Casimir bounds for Ni₈Cr₂ as a square trapezohedron

Sites 1…8 are Ni²⁺ (s = 1); sites 9, 10 are Cr³⁺ (s = 3/2). H = Σ J Sᵢ·Sⱼ over 16 bonds (model values, cm⁻¹):
J = 8 on 1–9, 2–10, 3–9, 4–10, 5–9, 6–10, 7–9, 8–10
J = −4 on 1–2, 1–8, 2–3, 3–4, 4–5, 5–6, 6–7, 7–8
Bound E₀, the lowest of its 104,976 energies, by splitting H into solvable pieces.

Bounds are rounded outwards (lower ones down, upper ones up). Gaps, the slack and its shares come from the printed numbers.

If H is a sum of pieces, E₀ is at least the sum of their lowest eigenvalues. S(A) sums the spins on the sites A, so S(A)² = Σ s(s+1) + 2Σ Sᵢ·Sⱼ. Two such spins of sizes a and b, coupled to c (written a ⊗ b → c), have S(A)·S(B) = [c(c+1) − a(a+1) − b(b+1)]/2. Images are under the 16 symmetries generated by (2 8)(3 7)(4 6) and (1 2 3 4 5 6 7 8)(9 10).

Minimizing each bond, E₀ ≥ −8×4×1×1 − 8×8×1×(3/2 + 1) = −192. That would need S₉·S(1,3,5,7) = −4×2.5 = −10, below its minimum −7.5.

A star is a site with some of its neighbours. A linear program shares the couplings among stars:
  8 S₉·S(1,3,5,7) ≥ −8×(3/2)×(4 + 1) = −60; likewise S₁₀·S(2,4,6,8)
  −4 S₁·S₂ ≥ −4×1×1 = −4; likewise S₁·S₈, S₂·S₃, S₃·S₄, S₄·S₅, S₅·S₆, S₆·S₇ and S₇·S₈
So E₀ ≥ −2×60 − 8×4 = −152. Bicliques such as S(1,3)·S(2,9) gain nothing.

Any state's mean energy bounds E₀ from above. A collinear state with 9, 10 down satisfies every bond and gives −8×12 − 8×4 = −128. In a coupled state Sᵢ acts as gᵢS(A) (projection theorem), with g = 1 at first. Joining A to B adds the energy K times the product S(A)·S(B), where K = Σ J gᵢgⱼ over the bonds between them:
  Align S(1,3,5,7) to 4: g = 1/4.
  Align S(2,4,6,8) to 4: g = 1/4.
  S(2,4,6,8) with S₁₀, 4 ⊗ 3/2 → 5/2: product (8.75 − 20 − 3.75)/2 = −7.5, K = 4×8×(1/4) = 8, energy −60; g scales by (20 − 7.5)/8.75 = 10/7 and −3/7.
  S(1,3,5,7) with S₉, 4 ⊗ 3/2 → 5/2: product (8.75 − 20 − 3.75)/2 = −7.5, K = 4×8×(1/4) = 8, energy −60; g scales by (20 − 7.5)/8.75 = 10/7 and −3/7.
  S(1,3,5,7,9) with S(2,4,6,8,10), 5/2 ⊗ 5/2 → 5: product (30 − 8.75 − 8.75)/2 = 6.25, K = −8×4×(5/14)×(5/14) = −200/49, energy −1250/49.
So E₀ ≤ −2×60 − 1250/49 = −7130/49, with S = 5.

method | certified E₀ | relative gap to −147.95
16 bonds | ≥ −192.00 | 30%
+ 54 stars | ≥ −152.00 | 2.7%
+ 8 bicliques | ≥ −152.00 | 2.7%
+ mixtures of S(A)², S(B)², S(A)·S(B) (0.2 s) | ≥ −152.00 | 2.7%
SDP, ⟨O†O⟩ ≥ 0 for O linear in the spins (7 moments, <0.1 s) | ≥ −239.28 | 62%
SDP, O quadratic (99 moments, 0.1 s) | ≥ −148.08 | 0.088%
collinear | ≤ −128.00 | 13%
coupled | ≤ −145.51 | 1.6%
matrix-product state (51 multiplets kept, S = 5, 1 s) | ≤ −147.95 | 0

Uncertified ⟨Sᵢ·Sⱼ⟩, averaged over images, in the matrix-product state (coupled state in brackets): 0.92 (0.80) on 1–2, −1.85 (−1.88) on 1–9. The last split's slack, −147.95 + 152 = 4.05, divides among its pieces by how far their means in that state (from unrounded correlations) exceed their minima:
piece | mean | minimum | share with images
−4 S₁·S₂ | −3.68 | −4 | 63%
8 S₉·S(1,3,5,7) | −59.26 | −60 | 37%